The vertical singlet–triplet gap of benzimidazole, by partitioning

Benzimidazole, C₇H₆N₂, has the SMILES c1ccc2[nH]cnc2c1, whose order numbers its heavy atoms. It is held planar, with these (y, z) in Å: C1 (0.91, −1.90), C2 (−0.50, −1.97), C3 (−1.28, −0.82), C4 (−0.61, 0.41), N5 (−1.04, 1.72), C6 (0.09, 2.51), N7 (1.21, 1.83), C8 (0.81, 0.50), C9 (1.58, −0.67). Hydrogens lie on the outer bisectors, with C–H = 1.09 Å and N–H = 1.01 Å. Ĥ is the Coulomb Hamiltonian of 8 of its 10 valence π electrons (54 electrons in all are frozen) in 8 orbitals: π₂² π₃² π₄² π₅² of Hartree–Fock (RHF) in 6-31G, and the 4 virtual π combinations closest to the STO-3G space. Its rounded integrals define a finite-basis problem, not the continuum one. Energies are in mEh, with totals counted from E(RHF) = −377.315 Eh. The Fock levels are π₂ −474 (20% each on C1 and C2), π₃ −430 (36% on N7), π₄ −312 (30% on C1), π₅ −307 (24% on C2), π₆ 195 (25% on C6), π₇ 244 (31% each on C1 and C4), π₈ 303 (28% on N7) and π₉ 461 (19% on C8). Percentages are uncertified weights of orbitals on atoms and, below, of vectors in excitations i → a of the RHF determinant (only the largest are listed). The active orbitals are then relaxed to minimize the mean energy of the two states below (CASSCF), and keep their names.

Bound G = E(triplet) − E(singlet) between the lowest states of each spin in these orbitals (labels in Cs), from growing sets of perturbatively selected configurations. Bounds are rounded outwards. Widths are taken from the printed bounds; other table entries, intermediate steps and diagnostics use unrounded values.

As an exception, the bounds on G come from the printed bounds on the two energies. The Ritz bound U is rounded up.

Each set starts from the heaviest configuration in its spin's lowest state, as found by an untimed diagonalization. The kept configurations give a Ritz bound U, with residual r. Replacing Ĥ's block among the others by anything smaller gives a lower bound, as a small Schur complement. Two choices are a flat floor q, and a scaled diagonal U + κ(D − U), with D each configuration's mean energy. The best q and κ are found from that whole block, and proved by Cholesky factorizations. For small r, the scaled bound is usually about U − e₂/κ, where e₂ = Σr²/(D − U) is the second-order correction.

The singlet (1764 ¹A′ states) starts from RHF's occupations. Its largest second-order terms are 12.4 (π₄ π₅ → π₆ π₇), 6.91 (π₄² → π₇²) and 6.06 (π₅² → π₆²). With a residual norm of 251.31 and q = 97, the flat bound is 49.45 − √(47.55² + 251.31²) ≈ −206.4.
kept | ms | U | ‖r‖ | q | flat bound | e₂ | κ | scaled bound | state that limits κ
1 | 1900 | 2.0 | 251 | 97 | −206.4 | 83.7 | 0.20 | −183.2 | 31% π₄ → π₆
7 | 2300 | −27.9 | 220 | 99 | −198.9 | 52.6 | 0.24 | −165.9 | 29% π₄ → π₆
28 | 2000 | −55.8 | 166 | 107 | −171.8 | 26.6 | 0.30 | −132.2 | 27% π₄ → π₆
107 | 2000 | −78.8 | 98.7 | 162 | −130.4 | 7.09 | 0.44 | −97.7 | 30% π₄ → π₆
312 | 2000 | −85.0 | 59.3 | 258 | −98.1 | 2.16 | 0.52 | −89.7 | 1.6% π₃ π₄ π₅ → π₇² π₈
795 | 4500 | −87.14 | 26.8 | 306 | −89.41 | 0.393 | 0.65 | −87.79 | 1.9% π₂ π₃ π₅² → π₆² π₇²
With 312 kept, the scaled bound is 2.1 under the uncertified −87.583, and the flat one 11. Plain U − e₂ is no bound: with 1 kept it gives −81.7, above that −87.583.

The triplet (2352 ³A′ states) starts from π₅ → π₆. Left outside is a state that is 41% π₄ → π₇, too low for a useful κ. With a residual norm of 247.73 and q = 79, the flat bound is 130.12 − √(51.12² + 247.73²) ≈ −122.9.
kept | ms | U | ‖r‖ | q | flat bound | e₂ | κ | scaled bound | state that limits κ
1 | 3700 | 181.3 | 248 | 79 | −122.9 | – | – | – | 41% π₄ → π₇
8 | 2800 | 147.6 | 241 | 145 | −103.2 | – | – | – | 75% π₅ → π₇
39 | 4200 | 102.7 | 187 | 152 | −80.0 | 41.8 | 0.17 | −37.3 | 50% π₅ → π₇
139 | 5300 | 76.4 | 143 | 308 | −5.2 | 19.2 | 0.37 | 22.6 | 19% π₄ π₅ → π₆²
404 | 5300 | 59.7 | 90.6 | 375 | 26.2 | 6.27 | 0.46 | 43.3 | 13% π₄² → π₆ π₇
1060 | 9300 | 53.4 | 44.4 | 474 | 47.5 | 1.22 | 0.63 | 51.2 | 4.2% π₂² π₃ → π₆² π₇
With 404 kept, the scaled bound is 8.6 under the uncertified 51.929, and the flat one 26. Plain U − e₂ is no bound: with 39 kept it gives 60.9, above that 51.929. Ignoring the signs outside the kept 404, as Gershgorin's discs do, would cut κ from 0.46 to −1.42.

Row by row, with the better lower bound, G lies in [−124.9, 364.5], [−75.3, 313.5], [18.5, 234.9], [101.4, 174.1], [128.3, 149.4] and [138.34, 141.19]. The last is [3.764, 3.842] eV, with a width of 2.0% of the uncertified |G| = 139.5 mEh. In this space the singlet is lower, as row 3 is the first to show.